Four particles on a line with contact forces, of masses 1, 1, 3 and ∞

In the 1D continuum (ħ = 1), four particles with masses 1, 1, 3 and ∞ have
H = p₁²/2 + p₂²/2 + p₃²/6 − δ(x₁₂) − δ(x₁₃) − 3δ(x₁₄) − 3δ(x₂₃) − δ(x₂₄) − 2δ(x₃₄).
E is the bottom of the spectrum, with particle 4 fixed, with no exchange symmetry imposed. Here xᵢⱼ = xᵢ − xⱼ.

Final and intermediate bounds are rounded outwards (lower ones down, upper ones up). Percentage gaps come from the printed bounds.

1. Pairs. If the momentum k is conjugate to a separation x, the lowest level of ak² − gδ(x) is −g²/(4a). A sum of such terms is at least the sum of their minima, and repulsions can be dropped. If each particle splits its kinetic energy equally among its pairs, they get a = 1/3, 2/9, 1/6, 2/9, 1/6, 1/18, and E ≥ −(1/(1/3) + 1/(2/9) + 9/(1/6) + 9/(2/9) + 1/(1/6) + 4/(1/18))/4 = −45.

2. Local energy. The kinks of ψ = exp(−(1/4)(2|x₁₂| + 3|x₁₃| + 12|x₁₄| + 9|x₂₃| + 4|x₂₄| + 24|x₃₄|)) cancel every δ. With the particles in a given order, ψ decays along each gap at a rate that sums the coefficients across it. Let Q = Σ (change of rate at a particle)²/(its mass). With rates in units of 1/4, Hψ/ψ = −(1/32)Q. Up to symmetry the orders are
1234: rates 17, 28, 40; Q = 17² + 11² + 12²/3 = 458
1243: rates 17, 28, 36; Q = 17² + 11² + 36²/3 = 842
1324: rates 17, 47, 40; Q = 17² + 30²/3 + 7² = 638
1342: rates 17, 47, 15; Q = 17² + 30²/3 + 15² = 814
1423: rates 17, 33, 36; Q = 17² + 3² + 36²/3 = 730
1432: rates 17, 33, 15; Q = 17² + 18²/3 + 15² = 622
2134: rates 15, 28, 40; Q = 15² + 13² + 12²/3 = 442
2143: rates 15, 28, 36; Q = 15² + 13² + 36²/3 = 826
2314: rates 15, 33, 40; Q = 15² + 18²/3 + 7² = 382
2413: rates 15, 47, 36; Q = 15² + 11² + 36²/3 = 778
3124: rates 36, 47, 40; Q = 36²/3 + 11² + 7² = 602
3214: rates 36, 33, 40; Q = 36²/3 + 3² + 7² = 490
By Barta's inequality the worst order, 1243, gives E ≥ −(1/32)·842 = −421/16 ≥ −26.32.

3. The same ψ as a trial state. An order's weight is its relative multiplicity (1 unless marked) over the product of its rates:
Σ weights = 1/19040 + 1/17136 + 1/31960 + 1/11985 + 1/20196 + 1/8415 + 1/16800 + 1/15120 + 1/19800 + 1/25380 + 1/67680 + 1/47520 ≤ 0.00064535,
Σ weights·Q = 458/19040 + 842/17136 + 638/31960 + 814/11985 + 730/20196 + 622/8415 + 442/16800 + 826/15120 + 382/19800 + 778/25380 + 602/67680 + 490/47520 ≥ 0.42122,
so E ≤ −(1/32)·0.42122/0.00064535 ≤ −20.39.

Result: −26.32 ≤ E ≤ −20.39. Relative to the trial state's total binding, 20.39, the gaps are 121% (equal shares) and 29.1% (local energy). Orders equivalent to 1243 hold 9.0% of ψ², and those equivalent to 1432, with the largest weight, hold 18.4%.

The same argument bounds each pair of fragments. Their largest Q add up to one of these values, each shown for one split:
234 and 1: 13² + 33²/3 = 532
134 and 2: 15² + 27²/3 = 468
124 and 3: 14² + 6² = 232
123 and 4: 11² + 1² + 12²/3 = 170
34 and 12: 24²/3 + 2² + 2² = 200
24 and 13: 4² + 3² + 3²/3 = 28
23 and 14: 9² + 9²/3 + 12² = 252
So the break-up threshold is at least −(1/32)·532 ≥ −16.63, and the cluster is bound by at least 3.76.

Second case. Four particles with masses 1, 1, 3 and ∞ have
H = p₁²/2 + p₂²/2 + p₃²/6 − 4δ(x₁₂) − δ(x₁₃) − 2δ(x₁₄) − 3δ(x₂₃) − 6δ(x₂₄).

1. Pairs. If each particle splits its kinetic energy equally among its attractive pairs, they get a = 1/3, 1/4, 1/6, 1/4, 1/6, and E ≥ −(16/(1/3) + 1/(1/4) + 4/(1/6) + 9/(1/4) + 36/(1/6))/4 = −82.

2. Local energy. The kinks of ψ = exp(−(1/4)(8|x₁₂| + 3|x₁₃| + 8|x₁₄| + 9|x₂₃| + 24|x₂₄|)) cancel every δ. With rates in units of 1/4, Hψ/ψ = −(1/32)Q. Up to symmetry the orders are
1234: rates 19, 44, 32; Q = 19² + 25² + 12²/3 = 1034
1243: rates 19, 44, 12; Q = 19² + 25² + 12²/3 = 1034
1324: rates 19, 25, 32; Q = 19² + 6²/3 + 7² = 422
1342: rates 19, 25, 41; Q = 19² + 6²/3 + 41² = 2054
1423: rates 19, 35, 12; Q = 19² + 23² + 12²/3 = 938
1432: rates 19, 35, 41; Q = 19² + 6²/3 + 41² = 2054
2134: rates 41, 44, 32; Q = 41² + 3² + 12²/3 = 1738
2143: rates 41, 44, 12; Q = 41² + 3² + 12²/3 = 1738
2314: rates 41, 35, 32; Q = 41² + 6²/3 + 3² = 1702
2413: rates 41, 25, 12; Q = 41² + 13² + 12²/3 = 1898
3124: rates 12, 25, 32; Q = 12²/3 + 13² + 7² = 266
3214: rates 12, 35, 32; Q = 12²/3 + 23² + 3² = 586
By Barta's inequality a worst order, 1342, gives E ≥ −(1/32)·2054 = −1027/16 ≥ −64.19.

3. The same ψ as a trial state.
Σ weights = 1/26752 + 1/10032 + 1/15200 + 1/19475 + 1/7980 + 1/27265 + 1/57728 + 1/21648 + 1/45920 + 1/12300 + 1/9600 + 1/13440 ≤ 0.00076136,
Σ weights·Q = 1034/26752 + 1034/10032 + 422/15200 + 2054/19475 + 938/7980 + 2054/27265 + 1738/57728 + 1738/21648 + 1702/45920 + 1898/12300 + 266/9600 + 586/13440 ≥ 0.84090,
so E ≤ −(1/32)·0.84090/0.00076136 ≤ −34.51.

Result: −64.19 ≤ E ≤ −34.51. Relative to the trial state's total binding, 34.51, the gaps are 138% (equal shares) and 86.0% (local energy). Orders equivalent to 1342 hold 6.7% of ψ², and those equivalent to 1423, with the largest weight, hold 16.5%.

The same argument bounds each pair of fragments. Their largest Q add up to one of these values, each shown for one split:
234 and 1: 33² + 9²/3 = 1116
134 and 2: 11² + 3²/3 = 124
124 and 3: 16² + 32² = 1280
123 and 4: 11² + 6²/3 + 17² = 422
34 and 12: 8² + 8² = 128
24 and 13: 24² + 3² + 3²/3 = 588
23 and 14: 9² + 9²/3 + 8² = 172
So the break-up threshold is at least −(1/32)·1280 = −40, which is too low for −34.51 to prove binding.

Third case. Four particles with masses 1, 1, 3 and ∞ have
H = p₁²/2 + p₂²/2 + p₃²/6 + δ(x₁₂) − δ(x₁₃) − 6δ(x₁₄) − 6δ(x₂₄) − δ(x₃₄).

1. Pairs. If each particle splits its kinetic energy equally among its attractive pairs, they get a = 1/3, 1/4, 1/2, 1/12, and E ≥ −(1/(1/3) + 36/(1/4) + 36/(1/2) + 1/(1/12))/4 = −57.75.

2. Local energy. The kinks of ψ = exp(−(1/4)(−2|x₁₂| + 3|x₁₃| + 24|x₁₄| + 24|x₂₄| + 12|x₃₄|)) cancel every δ. With rates in units of 1/4, Hψ/ψ = −(1/32)Q. Up to symmetry the orders are
1234: rates 25, 51, 60; Q = 25² + 26² + 9²/3 = 1328
1243: rates 25, 51, 15; Q = 25² + 26² + 15²/3 = 1376
1324: rates 25, 34, 60; Q = 25² + 9²/3 + 26² = 1328
1342: rates 25, 34, 22; Q = 25² + 9²/3 + 22² = 1136
1423: rates 25, 37, 15; Q = 25² + 22² + 15²/3 = 1184
1432: rates 25, 37, 22; Q = 25² + 15²/3 + 22² = 1184
2134: rates 22, 51, 60; Q = 22² + 29² + 9²/3 = 1352
2143: rates 22, 51, 15; Q = 22² + 29² + 15²/3 = 1400
2314: rates 22, 37, 60; Q = 22² + 15²/3 + 23² = 1088
2413: rates 22, 34, 15; Q = 22² + 19² + 15²/3 = 920
3124: rates 15, 34, 60; Q = 15²/3 + 19² + 26² = 1112
3214: rates 15, 37, 60; Q = 15²/3 + 22² + 23² = 1088
By Barta's inequality the worst order, 2143, gives E ≥ −(1/32)·1400 = −43.75.

3. The same ψ as a trial state.
Σ weights = 1/76500 + 1/19125 + 1/51000 + 1/18700 + 1/13875 + 1/20350 + 1/67320 + 1/16830 + 1/48840 + 1/11220 + 1/30600 + 1/33300 = 71/140250 ≤ 0.00050624,
Σ weights·Q = 1328/76500 + 1376/19125 + 1328/51000 + 1136/18700 + 1184/13875 + 1184/20350 + 1352/67320 + 1400/16830 + 1088/48840 + 920/11220 + 1112/30600 + 1088/33300 ≥ 0.59616,
so E ≤ −(1/32)·0.59616/0.00050624 ≤ −36.80.

Result: −43.75 ≤ E ≤ −36.80. Relative to the trial state's total binding, 36.80, the gaps are 56.9% (equal shares) and 18.9% (local energy). Orders equivalent to 2143 hold 11.7% of ψ², and those equivalent to 2413, with the largest weight, hold 17.6%.

The same argument bounds each pair of fragments. Their largest Q (0 for one without attraction) add up to one of these values, each shown for one split:
234 and 1: 24² + 12²/3 = 624
134 and 2: 27² + 15²/3 = 804
124 and 3: 22² + 26² = 1160
123 and 4: 2² + 5² + 3²/3 = 32
34 and 12: 12²/3 = 48
24 and 13: 24² + 3² + 3²/3 = 588
23 and 14: 24² = 576
So the break-up threshold is at least −(1/32)·1160 = −36.25, and the cluster is bound by at least 0.55.